Is there a gap in a chain of 4 species with biased exchange?

Each site of an infinite chain has the states |0⟩, |1⟩, |2⟩, |3⟩, and H = Σhᵢ, where hᵢ acts on 2 consecutive sites as P₁ + P₂ + P₃ + P₄ + P₅ + P₆, with orthogonal projectors on
P₁: |01⟩ − 4|10⟩
P₂: |02⟩ − 2|20⟩
P₃: |03⟩ − 4|30⟩
P₄: |12⟩ − 3|21⟩
P₅: |13⟩ − 2|31⟩
P₆: 2|23⟩ − |32⟩
Bound Δ, the infimum of the positive spectrum over all finite defects and domain walls between zero-energy states.

All bounds are rounded outwards (lower ones down, upper ones up). The percentage after “at least” comes from the printed bounds, and is rounded down.

The moves conserve the counts N(1), N(2) and N(3). Up to period 3, the repeating patterns on which no term acts are 0, 1, 2 and 3.

Upper bounds. H maps a finite defect in such patterns only to other shapes and positions of it, and any positive level among these is at least Δ (z is the Bloch phase per step, tried at ±1). A search of hundreds of defects for low levels gave these examples:
- …000 1 000… only hops, in steps of 1. On it 17H = 17 − 4z − 4z⁻¹. At z = 1 this is 9/17.
- …111 2 111… only hops, in steps of 1. On it 10H = 10 − 3z − 3z⁻¹. At z = 1 this is 2/5.
- …000 2 000… only hops, in steps of 1. On it 5H = 5 − 2z − 2z⁻¹. At z = 1 this is 1/5.

On 3 sites, h₁+h₂ splits the strings on which it acts into connected classes. Those with the lowest nonzero levels are:
001 010 100 (and 3 more with this spectrum): [[1,−4,0], [−4,17,−4], [0,−4,16]]/17, eigenvalues 0, 13/17, 21/17
002 020 200 (and 5 more with this spectrum): [[1,−2,0], [−2,5,−2], [0,−2,4]]/5, eigenvalues 0, 3/5, 7/5
012 021 102 120 201 210: [[27,−51,−40,0,0,0], [−51,187,0,0,−68,0], [−40,0,194,−68,0,0], [0,0,−68,153,0,−51], [0,−68,0,0,146,−40], [0,0,0,−51,−40,313]]/170, characteristic polynomial x(x − 2)(425x² − 850x + 351)², eigenvalues 0, (85 − √1258)/85 (×2), (85 + √1258)/85 (×2), 2
023 032 203 230 302 320: [[85,−34,−34,0,0,0], [−34,22,0,0,−20,0], [−34,0,73,−20,0,0], [0,0,−20,148,0,−34], [0,−20,0,0,97,−34], [0,0,0,−34,−34,85]]/85, eigenvalues 0, 3/5 (×2), 7/5 (×2), 2
112 121 211 (and 1 more with this spectrum): [[1,−3,0], [−3,10,−3], [0,−3,9]]/10, eigenvalues 0, 7/10, 13/10
123 132 213 231 312 321: [[9,−4,−3,0,0,0], [−4,4,0,0,−4,0], [−3,0,11,−4,0,0], [0,0,−4,16,0,−4], [0,−4,0,0,9,−3], [0,0,0,−4,−3,11]]/10, characteristic polynomial x(x − 2)(10x² − 20x + 9)², eigenvalues 0, (10 − √10)/10 (×2), (10 + √10)/10 (×2), 2

Lower bounds. Let εₘ be the least nonzero level of m consecutive terms with open ends. Terms more than 1 apart commute, so their products are ≥ 0, and ‖h‖ ≤ 1. Squaring the block and adding its translates, as Knabe did, then gives Δ ≥ (mεₘ − 1)/(m − 1). Gosset and Mozgunov's weights j(m + 1 − j) on the terms give (35/32)(ε₅ − 1/7) at m = 5. A semidefinite program also finds a γ for which H² − γH splits into positive m-term pieces and positive distant products, so Δ ≥ γ.
m | largest matrix | εₘ ≥ | in the class of | Knabe | Gosset–Mozgunov | unknowns in the program | γ | seconds
2 | 6 | 0.5827 | 012 | 0.1654 | 0.1654 | 6 | 0.199999 | 0.07
3 | 24 | 0.4207 | 0122 | 0.131 | 0.167 | – | not run | 0.03
4 | 60 | 0.3434 | 01222 | 0.124 | 0.170 | – | not run | 0.07
5 | 180 | 0.3008 | 012222 | 0.126 | 0.172 | – | not run | 0.4

A short certificate, checked exactly, is M = {h₁,h₂} + ΣᵢΣ_P aᵢ(P) Pᵢ ≥ 0, where h = ΣP:
projector | a₁, a₂ | 1 − Σa
P₁, P₃ | 1/2, 3/10 | 1/5
P₂, P₅, P₆ | 2/5, 2/5 | 1/5
P₄ | 1/3, 7/15 | 1/5
The anticommutators have total weight 1 at distance 1, as in H², and farther terms commute and have products ≥ 0. So the translates of M add up to at most H² − (1/5)H, and Δ ≥ 1/5. On each class of connected states on which a term acts, M is
001 010 100 (and 3 more with this spectrum): [[51,−244,160], [−244,1221,−980], [160,−980,1360]]/2890, eigenvalues 0, 0.112, 0.799
002 020 200 (and 5 more with this spectrum): [[2,−6,4], [−6,18,−12], [4,−12,8]]/25, eigenvalues 0 (×2), 28/25
012 021 102 120 201 210: [[224,−555,−480,240,306,0], [−555,2193,180,0,−1386,240], [−480,180,2364,−1470,0,306], [240,0,−1470,1309,180,−1587], [306,−1386,0,180,1101,−1200], [0,240,306,−1587,−1200,5805]]/2550, eigenvalues 0, 0.00619, 0.0130, 1.20, 1.22, …
013 031 103 130 301 310: eigenvalues 0, 0.112, 0.159, 0.799, 0.845, …
023 032 203 230 302 320: [[612,−224,−428,80,80,0], [−224,113,136,0,−180,80], [−428,136,367,−380,0,80], [80,0,−380,1792,136,−728], [80,−180,0,136,788,−524], [0,80,80,−728,−524,612]]/850, characteristic polynomial x²(25x − 28)(100x³ − 392x² + 327x − 6), eigenvalues 0 (×2), 0.0188, 28/25, 1.17, 2.73
112 121 211 (and 1 more with this spectrum): [[14,−51,27], [−51,190,−111], [27,−111,90]]/300, characteristic polynomial x(90000x² − 88200x + 5369), eigenvalues 0, 0.0652, 0.915
123 132 213 231 312 321: [[77,−42,−60,18,24,0], [−42,36,18,0,−42,18], [−60,18,111,−126,0,24], [18,0,−126,288,18,−126], [24,−42,0,18,79,−66], [0,18,24,−126,−66,129]]/150, eigenvalues 0, 0.0424, 0.0699, 0.917, 0.970, …

The certificate meets the last defect's level, so Δ = 1/5 exactly. The level ε₅ exceeds Δ by at least 50%.